Nucleation of superconductivity in a film in a reversing magnetic field

The linearized Ginzburg–Landau operator H = −∂²/∂x² + (−i∂/∂y − A(x))² + V(x) acts in the continuum strip, with ∂ψ/∂x = 0 at x = 0 and ∂ψ/∂x = 0 at x = 3. The field B = A′ is 2 for 0 < x < 1, −2 for 1 < x < 2 and −0.5 for 2 < x < 3, and A(0) = 0. V is 0.5 for 1 < x < 2, and otherwise 0. Enclose E, the bottom of the spectrum.

Bounds are rounded outwards (lower ones down, upper ones up), and the least values of G and the parabolas' minima are rounded down. Gaps come from the printed numbers.

Here A = 2x, −2x + 4 and −½x + 1 in turn. For ψ = e^(iky)f(x), the potential for f is (A − k)² + V, with lowest level E(k).

From above, take f = 16 − x² on 0 < x < 3.
x | ∫f² | ∫f′² | ∫Af² | ∫A²f²
0 to 1 | 3683/15 | 4/3 | 721/3 | 33212/105
1 to 2 | 2813/15 | 28/3 | 3017/15 | 29068/105
2 to 3 | 1433/15 | 76/3 | −1193/60 | 2507/420
The best k is ⟨A⟩ ≈ 0.79755, with energy 0.0681 + 1.1334 − 0.6361 + 0.1774 (the last from V), so E ≤ 0.743.

At k = 0, for any continuous F, expanding ∫(f′ + Ff)² ≥ 0 bounds E(k) by the least of G = F′ − F² + A² + V.
x | F | G | least
0 to 0.25 | 0.48x | 0.48 + 3.7696x² | 0.480
0.25 to 0.5 | 0.05 + 0.28x | 0.2775 − 0.028x + 3.9216x² | 0.515
0.5 to 0.75 | 0.43 − 0.48x | −0.6649 + 0.4128x + 3.7696x² | 0.483
0.75 to 1 | 1.39 − 1.76x | −3.6921 + 4.8928x + 0.9024x² | 0.485
1 to 1.25 | 1.27 − 1.64x | 13.2471 − 11.8344x + 1.3104x² | 0.501
1.25 to 1.5 | −0.43 − 0.28x | 16.0351 − 16.2408x + 3.9216x² | 0.497
1.5 to 1.75 | −1.39 + 0.36x | 14.9279 − 14.9992x + 3.8704x² | 0.532
1.75 to 2 | −1.53 + 0.44x | 14.5991 − 14.6536x + 3.8064x² | 0.496
2 to 2.25 | −2.49 + 0.92x | −4.2801 + 3.5816x − 0.5964x² | 0.497
2.25 to 2.5 | −1.95 + 0.68x | −2.1225 + 1.652x − 0.2124x² | 0.519
2.5 to 2.75 | −1.45 + 0.48x | −0.6225 + 0.392x + 0.0196x² | 0.480
2.75 to 3 | −1.12 + 0.36x | 0.1056 − 0.1936x + 0.1204x² | 0.483
The boundary terms have the right sign, as F(0) = 0 ≥ 0 and F(3) = −0.04 ≤ 0, so E(0) ≥ 0.480, against an uncertified estimate of 0.688.

A ranges from −0.5 to 2, and beyond those k the potential only rises. In between, E(k) − k² is a minimum of functions linear in k, so it's concave and lies above its chords. Fine step potentials bound E(k) at each node:
k | E(k) ≥ | parabola below E back to the last node (rounded) | its minimum
−0.5 | 0.847 | – | –
−0.1 | 0.693 | k² + 0.2150k + 0.7045 | 0.692 at −0.11
0 | 0.687 | k² + 0.0400k + 0.6870 | 0.686 at −0.02
0.1 | 0.691 | k² − 0.0600k + 0.6870 | 0.686 at 0.03
0.3 | 0.708 | k² − 0.3150k + 0.7125 | 0.687 at 0.16
0.6 | 0.707 | k² − 0.90333k + 0.88900 | 0.684 at 0.45
0.8 | 0.699 | k² − 1.4400k + 1.2110 | 0.692 at 0.72
1 | 0.720 | k² − 1.6950k + 1.4150 | 0.696 at 0.85
2 | 1.674 | k² − 2.0460k + 1.7660 | 0.719 at 1.02
The weakest stretch, 0.3 to 0.6, gives E ≥ 0.684.

Finite elements at k = 0.003 give E ≤ 0.688037. Adding nodes where the bound is weakest, with each E(k) bounded to five places:
nodes | weakest k | lower | gap/max abs(B) | seconds
2 | 0.58 | −0.4 | 0.54 | 0.07
4 | 0.95 | 0.58 | 0.054 | 0.1
7 | 0.78 | 0.673 | 0.0075 | 0.2
11 | −0.02 | 0.68740 | 3.2e-4 | 0.3
13 | −0.004 | 0.687954 | 4.2e-5 | 0.3
With 13 nodes, the parabolas stay above the unrounded upper bound outside [−0.02, 0.03], so any minimizing k lies there.

At k = 0.003, ⟨x⟩ ≈ 2.23, ⟨(A − k)²⟩ ≈ 0.301 and E″ ≈ 0.87, and the regions hold 0.0615, 0.2101 and 0.7284 of the state (uncertified).